Two strictly correlated electrons in a dot of 8 squares

In the continuous plane, the density ρ is constant on unit squares, listed with their lowest corners: A (1,0) 0.9, B (2,0) 0.25, C (3,0) 0.1, D (0,1) 0.15, E (1,1) 0.25, F (2,1) 0.15, G (1,2) 0.1, H (2,2) 0.1. Pairs at distance d repel with w = 1/d. V is the least mean repulsion of any plan, a joint distribution of the 2 positions with density ρ.

Bounds on V are rounded outwards (lower ones down, upper ones up). Gaps come from the printed numbers.

With ∫rρ = (3.55, 1.95) and ∫r²ρ ≈ 10.333, the mean d² of a pair is at most about 2(10.333 − 16.405/2) = 4.261, which would need a fixed centre of mass. As w is falling and convex in d², V ≥ 0.484.

A plan on cell centres becomes a continuous one, with the same distances, when all particles slide together across their cells. This one gives V ≤ 0.728:
probability | cells | d² | repulsion, rounded
0.15 | AB | 1 | 1.000
0.1 | AC | 4 | 0.500
0.15 | AD | 2 | 0.707
0.15 | AE | 1 | 1.000
0.15 | AF | 2 | 0.707
0.1 | AG | 4 | 0.500
0.1 | AH | 5 | 0.447
0.1 | BE | 2 | 0.707

For a lower bound, take any plan and round each coordinate up or down at random, independently and without bias, to a mesh of spacing h. That adds a variance of h²/6 on average, so if w″ ≤ κ the repulsion rises by at most κh²/6 for each pair and axis, or κh²/3 in all. Lowering 1/d to (3c² − d²)/(2c³) for d < c makes κ = 2/c³. Whatever the plan, each cell's weight goes equally to its corners, giving node occupations m. So for any potential u on the nodes, the rounded plan costs at least the mesh bound, Σmu + min(repulsion − Σu), minimized over all their configurations. For h = 1 and c = 1.9, with an optimal u rounded:
y = 0, x = 1, 2, 3, 4: m = 0.225, 0.2875, 0.0875, 0.025; u = 0.255, 0.307, 0.131, 0
y = 1, x = 0, 1, 2, 3, 4: m = 0.0375, 0.325, 0.3875, 0.125, 0.025; u = 0.111, 0.327, 0.4, 0.184, 0.017
y = 2, x = 0, 1, 2, 3: m = 0.0375, 0.125, 0.15, 0.0625; u = 0.057, 0.151, 0.204, 0.11
y = 3, x = 1, 2, 3: m = 0.025, 0.05, 0.025; u = 0.02, 0.037, 0.02
Rounded down, Σmu is 0.5073 and the minimum is −0.0118, with particles at (1, 0) and (2, 2).

Finer meshes, with upper bounds from sliding plans across cells of side h (the best of which stands for V in gap/V), give
h | nodes | c | mesh bound | κh²/3, rounded up | V ≥ | V ≤ | gap/V | time
1 | 16 | 1.9 | 0.495 | 0.098 | 0.397 | 0.728 | 58% | <0.01 s
1/2 | 47 | 1.7 | 0.543 | 0.034 | 0.509 | 0.607 | 17% | 0.01 s
1/3 | 94 | 1.6 | 0.556 | 0.019 | 0.537 | 0.588 | 8.9% | 0.03 s
1/4 | 157 | 1.5 | 0.5644 | 0.0124 | 0.5520 | 0.5814 | 5.1% | 0.04 s
1/6 | 331 | 1.5 | 0.5666 | 0.0055 | 0.5611 | 0.5769 | 2.7% | 0.1 s
1/8 | 569 | 1.4 | 0.5707 | 0.0038 | 0.5669 | 0.5754 | 1.5% | 0.4 s

Averages over the finest plan (uncertified):
one electron in | its partner's position | distance
A, around (1.5, 0.5) | (2.1, 1.5) | 1.8
B, around (2.5, 0.5) | (1.1, 0.9) | 1.6
C, around (3.5, 0.5) | (1.5, 0.8) | 2.1
D, around (0.5, 1.5) | (2.0, 0.7) | 1.8
E, around (1.5, 1.5) | (1.8, 0.1) | 1.6
F, around (2.5, 1.5) | (1.3, 0.4) | 1.7
G, around (1.5, 2.5) | (1.7, 0.5) | 2.1
H, around (2.5, 2.5) | (1.6, 0.6) | 2.2